A quantum dot of six unit cubes in two layers

Layer 1:
A · ·
B · ·

Layer 2:
· · C
D E F

Layers are stacked along z, with x to the right and y up the page. Bound the lowest eigenvalue λ of the continuum −∇² in the union of A to F, with ψ = 0 on its surface. Which shared faces matter most to the lower bound?

Bounds are rounded outwards (lower ones down, upper ones up). Gaps and losses come from the printed bounds.

Enlarging the dot lowers λ, so the enclosing 3×2×2 box gives λ ≥ π²(1/9 + 1/4 + 1/4) ≥ 6.031. The ball of the same volume 6, with a radius just under 1.1273, lies lower too (Faber–Krahn), so λ ≥ π²/1.1273² ≥ 7.766. Along a wall-to-wall chord of length ℓ, the kinetic energy is at least π²/ℓ² per unit probability. Summed over the axis-parallel chords through a point, 1/ℓ² is 1/9 + 1/4 + 1 = 49/36 in D and F; 1/4 + 1/4 + 1 = 3/2 in B; 1/9 + 1 + 1 = 19/9 in E; 1/4 + 1 + 1 = 9/4 in A and C. So λ ≥ 49π²/36 ≥ 13.43.

A plane section, which costs at least its own lowest level (certified separately), can replace two of the chords. Each cube then pays for its section and for the chord normal to it.

normal | sections and their lower bounds | a cheapest cube | λ ≥
x | ABD 9.58; CF 12.33; E 19.73 | D: 9.58 + π²/9 | 10.67
y | BDEF 9.35; A, C 19.73 | B: 9.35 + π²/4 | 11.81
z | CDEF 9.35; AB 12.33 | D: 9.35 + π²/4 | 11.81

The inscribed 3×1×1 box DEF gives λ ≤ 19π²/9 ≤ 20.84. A better trial state mixes the normalized ground states of four boxes, each extended by zero: u₁ on DEF (3×1×1, level 20.84), u₂ on AB (1×2×1, level 22.21), u₃ on BD (1×1×2, level 22.21) and u₄ on CF (1×2×1, level 22.21). Where they overlap, (∫uᵢuⱼ, ∫∇uᵢ·∇uⱼ) is (0.214, 2.89) for u₁u₃ and u₁u₄; (0.360, 5.34) for u₂u₃. These are rounded to the safe side, and ψ = 10u₁ + 4u₂ + 7u₃ + 5u₄ has ∫ψ² ≥ 261.52 and ∫|∇ψ|² ≤ 5075.54, so λ ≤ 19.41.

Hersch's method gives each shared face its own number p, and adds p∫ψ² over that face to the energy on one side and −p∫ψ² on the other, which changes nothing in total. Each cube then separates into intervals with these Robin coefficients at their ends (∞ at walls), and λ is at least the lowest cube's level. The table gives each interval's two coefficients and its ground state, with rounded constants and coordinates measured within the cube, and adds up the exact levels, each rounded down.

cube | x ends: ground state | y | z | level ≥
A | (∞, ∞): sin(πx) | (−1.7, ∞): sinh(1.55(1−y)) | (∞, ∞): sin(πz) | 9.86 − 2.42 + 9.86 = 17.30
B | (∞, ∞): sin(πx) | (∞, 1.7): sin(2.22y) | (∞, −0.1): sin(1.50z) | 9.86 + 4.94 + 2.26 = 17.06
C | (∞, ∞): sin(πx) | (−1.7, ∞): sinh(1.55(1−y)) | (∞, ∞): sin(πz) | 9.86 − 2.42 + 9.86 = 17.30
D | (∞, 1.5): sin(2.17x) | (∞, ∞): sin(πy) | (0.1, ∞): sin(1.63(1−z)) | 4.72 + 9.86 + 2.66 = 17.24
E | (−1.5, 0.1): cosh(1.61(1−x) + 0.062) | (∞, ∞): sin(πy) | (∞, ∞): sin(πz) | −2.60 + 9.86 + 9.86 = 17.12
F | (−0.1, ∞): sin(1.50(1−x)) | (∞, 1.7): sin(2.22y) | (∞, ∞): sin(πz) | 2.26 + 4.94 + 9.86 = 17.06

Hence λ ≥ 17.06, set by B and F, which beats the planes' 11.81. Subdividing tightens this. Each row below uses the optimal p on its grid for the lower bound, and Rayleigh–Ritz with piecewise triquadratic functions for the upper one. Graded parts grow as 1:3:5 from both ends.

parts per side | numbers p | functions | lower | upper | gap/upper | time
1 | 5 | 11 | 17.18 | 18.79 | 8.6% | 10 ms
2 equal | 92 | 207 | 17.55 | 18.53 | 5.3% | 30 ms
4 equal | 944 | 2303 | 17.95 | 18.38 | 2.3% | 0.2 s
4 graded | 944 | 2303 | 18.06 | 18.37 | 1.7% | 0.2 s
6 graded | 3420 | 8591 | 18.18 | 18.34 | 0.87% | 0.9 s

The undivided cubes give 17.18 with optimal p. Here one face at a time is held at p = 0, a plain Neumann cut, and the others are re-optimized.

face | size of its best p | λ ≥ | loss
A–B | 1.74 | 15.96 | 1.22
D–E | 1.48 | 16.00 | 1.18
C–F | 1.74 | 16.86 | 0.32
B–D | 0.07 | 17.09 | 0.09
E–F | 0.07 | 17.17 | 0.01